Two strictly correlated dipoles in an exponential dot with a power-law core

In the continuous plane, two dipoles have a density ρ that is the sum of a part ∝ (1 + r²/4)⁻⁵, holding 1, and a part ∝ exp(−r), holding 1. Pairs at distance d repel with w = 1/d³. V is the least mean repulsion of any plan, a joint distribution of the two positions with density ρ.

Bounds on the repulsion are rounded outwards (lower ones down, upper ones up). Gaps come from the printed numbers.

The distance is at most r₁ + r₂, with equality on opposite sides of the centre. Its mean is therefore at most ∫rρ ≈ 1·0.9817 + 1·2 ≈ 2.982, and as w is falling and convex, V ≥ w(∫rρ) ≥ 0.0377. Convexity also makes it best to match small radii with large ones, since swapping partners brings two distances closer together whenever one pair has both larger radii. With N(r) the mean number within r, the optimal plan has N(r₁) = t and N(r₂) = 2 − t, for t uniform in (0, 1). The two radii meet at r = 1.15.

To bound its energy, cut t into K equal slices. Since w is convex, a pair's mean repulsion in a slice is at least w at its mean distance (Jensen), and at most the chord of w there, drawn across all distances that the positions' ranges allow (w at the least, if they are unbounded). For K = 5, with the chords from unrounded radii:
t | inner radius | outer radius | mean distance | repulsion ≥ | ≤
0 to 0.2 | 0 to 0.393 | 3.05 to ∞ | 0.256 + 4.27 | 0.0107 | 0.0353
0.2 to 0.4 | 0.393 to 0.588 | 2.19 to 3.05 | 0.4932 + 2.568 | 0.0348 | 0.0412
0.4 to 0.6 | 0.588 to 0.765 | 1.71 to 2.19 | 0.6769 + 1.933 | 0.0562 | 0.0617
0.6 to 0.8 | 0.765 to 0.947 | 1.39 to 1.71 | 0.8554 + 1.544 | 0.0723 | 0.0772
0.8 to 1 | 0.947 to 1.15 | 1.15 to 1.39 | 1.046 + 1.267 | 0.0808 | 0.0854

Averaging over the slices, with the last upper bound standing for V in gap/V:
K | V ≥ | V ≤ | gap/V | time
1 | 0.0377 | 0.6580 | 1196% | <0.01 s
2 | 0.0475 | 0.1230 | 146% | <0.01 s
5 | 0.05096 | 0.06016 | 18% | 0.01 s
20 | 0.05177 | 0.05236 | 1.1% | 0.04 s
100 | 0.0518374 | 0.0518668 | 0.057% | 0.2 s
500 | 0.05184107 | 0.05184290 | 0.0035% | 1 s

The dual certificate is the Kantorovich potential u, with u′(r) = w′(r + f), where f is the partner's radius, and u(∞) = 0. Then u(r₁) + u(r₂) − w(d) is greatest on the plan, where it equals 0.2003, so V = ∫ρu − 0.2003. Uncertified values:
r | N(r) | f | w(r + f) | u(r) | u(f)
0.083 | 0.010 | 6.63 | 0.0033 | 0.2003 | 0.0034
0.19 | 0.051 | 4.73 | 0.0084 | 0.1999 | 0.0088
0.34 | 0.154 | 3.378 | 0.0195 | 0.1985 | 0.0213
0.49 | 0.295 | 2.563 | 0.0351 | 0.1948 | 0.0407
0.63 | 0.447 | 2.056 | 0.0516 | 0.1884 | 0.0635
0.77 | 0.605 | 1.703 | 0.0661 | 0.1787 | 0.0877
0.9 | 0.749 | 1.465 | 0.0756 | 0.1672 | 0.1088
1 | 0.855 | 1.321 | 0.0800 | 0.1572 | 0.1232
1.2 | 1.045 | 1.1015 | 0.0820 | 0.1359 | 0.1465
1.5 | 1.274 | 0.8782 | 0.0743 | 0.1054 | 0.1692
2.2 | 1.604 | 0.585 | 0.0463 | 0.0558 | 0.1908
3.4 | 1.849 | 0.337 | 0.0192 | 0.0210 | 0.1985